Moment hierarchy for the mixed-spin (1/2, 3/2) Heisenberg model on the bond-decorated Union Jack lattice, J = (1, −0.4, 0.6)

Spins 1/2 (A, B and D sites) and 3/2 (C sites) sit on the infinite Union Jack lattice with an extra site on every bond. Its 2D cell has eight sites (A, B, C1, C2, D1 to D4), and C1(−1,0) is C1 shifted by (−1,0) cells. Each cell's twelve bonds form three symmetry classes:
class 1, J₁ = 1: A–C1, A–C1(−1,0), A–C2, A–C2(0,1) (making a connected net)
class 2, J₂ = −0.4: A–D1, A–D2, A–D3, A–D4(−1,−1) (making four-arm stars)
class 3, J₃ = 0.6: B–D1, B–D2(0,1), B–D3(1,0), B–D4 (making four-arm stars)
H = Σ J Sᵢ·Sⱼ counts each bond once, with ħ = 1. Bound the ground-state energy per site, e.

Bounds and proved ranges are rounded outwards (lower ends down, upper ends up). Gaps and percentages come from the printed numbers.

Let c₁, c₂, c₃ be the means of ⟨S·S⟩ over each class. Then e = 0.5 c₁ − 0.2 c₂ + 0.3 c₃. Adding angular momenta shows −c₂ ≥ −1/4 on a bond, 4c₁ ≥ −7/2 on a four-arm star (A, C1, C2, C1(−1,0), C2(0,1)) and 4c₃ ≥ −3/2 on a four-arm star (B, D1, D4, D2(0,1), D3(1,0)). Multiplying by 0.2, 0.125 and 0.075 and summing gives e ≥ −0.6000.

Any state bounds e from above. These repeat a unit along the given cell vectors, perhaps with commuting or disjoint gates on top, so that interval arithmetic can evaluate them on the infinite lattice.
optimized unit | repeated by | e ≤
eight unentangled spins | (1,0) (0,1) | −0.5 + 10⁻⁶
eight spins with 12 commuting gates exp(−iθSᶻSᶻ), one a bond, in local axes | (1,0) (0,1) | −0.5836
one 9-site and three 5-site clusters | (1,1) (1,−2) | −0.5685
one 11-site and one 5-site cluster joined by two 3-site gates | (1,0) (0,2) | −0.5799

The matrix ⟨P†Q⟩ over any list of operators is positive semidefinite in every state. A ground state averaged over symmetries keeps its energy, so entries can be equated under translations and 8 point operations, and many vanish or coincide by spin symmetries and time reversal. Optimizing over the remaining entries, or moments, is a semidefinite program, whose dual certificate is verified in interval arithmetic. Lists are centred on A, B, C1 and D1, with 1 included, and reach is the sum of an operator's sites' distances from the centre, in bonds. For example, with A, C1, D1 as sites 0 to 2, the matrix's real part, summed over components, includes
P \ Q | S₀ | S₁ | S₂ | iS₀×S₁ | iS₀×S₂
S₀ | 3/4 | c₁ | c₂ | −c₁ | −c₂
S₁ | c₁ | 15/4 | ⟨S₁·S₂⟩ | c₁ | 0
S₂ | c₂ | ⟨S₁·S₂⟩ | 3/4 | 0 | c₂
iS₀×S₁ | −c₁ | c₁ | 0 | 15/8 − (1/2)c₁ | (1/2)⟨S₁·S₂⟩
iS₀×S₂ | −c₂ | 0 | c₂ | (1/2)⟨S₁·S₂⟩ | 3/8 − (1/2)c₂

rung | operators added (how many at each centre) | moments | e ≥ | relative gap to −0.5836 | uncertified c₁, c₂, c₃ | seconds
1 | Sᵢ to reach 1 (9+5+3+3) | 13 | −1.2136 | 108% | −1.68, 0.75, −0.75 | <0.1
2 | Sᵢ to reach 4 (65+49+73+55) | 170 | −1.2136 | 108% | −1.68, 0.75, −0.75 | 0.2
3 | Sᵢ·Sⱼ on bonds to reach 3 (16+8+16+12) | 214 | −0.7164 | 23% | −1.03, 0.25, −0.50 | 0.2
4 | Sᵢ×Sⱼ on bonds to reach 3 (16+8+16+12) | 300 | −0.6288 | 7.7% | −0.93, 0.23, −0.39 | 0.4
5 | rank-2 SᵢSⱼ on bonds to reach 3 (16+8+16+12) | 300 | −0.6288 | 7.7% | −0.93, 0.23, −0.39 | 0.4
6 | products of spins two steps apart to reach 2 (108+30+45+33) | 706 | −0.5914 | 1.3% | −0.87, 0.22, −0.37 | 1
7 | three-spin products to reach 2 (112+24+4+4) | 1270 | −0.5911 | 1.3% | −0.87, 0.22, −0.37 | 3
8 | Sᵢ to reach 5 (121+105+93+73); Sᵢ·Sⱼ on bonds to reach 7 (80+56+88+64); Sᵢ×Sⱼ on bonds to reach 7 (80+56+88+64); rank-2 SᵢSⱼ on bonds to reach 7 (80+56+88+64); three-spin products to reach 3 (144+40+60+44) | 4366 | −0.5902 | 1.1% | −0.87, 0.22, −0.37 | 52
Rank 2 is the symmetric traceless part of the tensor product, and pairs two steps apart get all three products. Three-spin products live on connected triples, as Sᵢ(Sⱼ·Sₖ) and Sᵢ·(Sⱼ×Sₖ). The levels of a four-arm star require 4c₁ ≥ −3.5, but rungs 1, 2, 3, 4 and 5 have −6.72, −6.72, −4.12, −3.72 and −3.72. Rung 6 has −3.48.

Starting from rung 7's −0.5911, each group of operators is either dropped or extended by one shell, and the extensions' gains were used to choose rung 8:
operators | e ≥ if dropped | next reach (how many) | moments | e ≥ if extended
Sᵢ | −0.5961 | 5 (121+105+93+73) | 2130 | −0.5910
Sᵢ·Sⱼ on bonds | −0.5914 | 5 (56+36+30+22) | 1546 | −0.5911
Sᵢ×Sⱼ on bonds | −0.5936 | 5 (56+36+30+22) | 1815 | −0.5909
rank-2 SᵢSⱼ on bonds | −0.5911 | 5 (56+36+30+22) | 2091 | −0.5911
products of spins two steps apart | −0.5950 | not run | – | –
three-spin products | −0.5914 | 3 (144+40+60+44) | 1706 | −0.5907
Dropping Sᵢ costs most, 0.005 or 67% of that rung's gap. Of the extensions that were run, that of three-spin products gains most, 0.0004 or 5.3% of that rung's gap. Adding Sᵢ·Sⱼ on bonds gained 0.4972 at first, but only 0.0003 of that is lost by dropping them now.

Rung 8 raises the −0.6000 worked out above to −0.5902, with a separate certificate that isn't printed. So −0.5902 ≤ e ≤ −0.5836, which is 0.0836 to 0.0902 below the unentangled state's −0.5. Quantum Monte Carlo on 800 sites at temperature 1/20 gives an uncertified −0.5872 ± 0.0001, 45% of the way from the lower bound to the upper. Minimizing and maximizing a mean under rung 7 and e ≤ −0.5836 bounds it too.
symmetry-averaged mean | rung 8, uncertified | best trial state | proved range
c₁ | −0.868 | −0.864 | −0.871 to −0.850
c₂ | 0.221 | 0.205 | 0.180 to 0.242
c₃ | −0.374 | −0.369 | −0.376 to −0.341
S·S on A–B (2 steps) | −0.159 | not run | −0.229 to −0.071
S·S on A–A(1,0) (2 steps) | 0.208 | not run | 0.161 to 0.240
S·S on A–D1(−1,0) (3 steps) | 0.215 | not run | ≥ 0.151
S·S on A–D4 (3 steps) | 0.215 | not run | not run
S·S on A–A(1,1) (4 steps) | 0.194 | not run | not run

At other values of J₂, rung 7 and a state with commuting gates, its repeating unit and angles chosen afresh for each row, give these bounds, beside the rung's uncertified means:
J₂ | e ≥ | e ≤ | relative gap | c₁ | c₂ | c₃ | S·S on A–B
−1 | −0.6595 | −0.6468 | 2.0% | −0.87 | 0.23 | −0.37 | −0.18
−0.8 | −0.6364 | −0.6253 | 1.8% | −0.87 | 0.23 | −0.37 | −0.18
−0.6 | −0.6136 | −0.6043 | 1.5% | −0.87 | 0.23 | −0.37 | −0.17
−0.2 | −0.5690 | −0.5633 | 1.0% | −0.87 | 0.22 | −0.37 | −0.15
0 | −0.5476 | −0.5435 | 0.75% | −0.87 | 0.001 | −0.38 | −0.001
0.4 | −0.5903 | −0.5859 | 0.75% | −0.86 | −0.23 | −0.37 | 0.15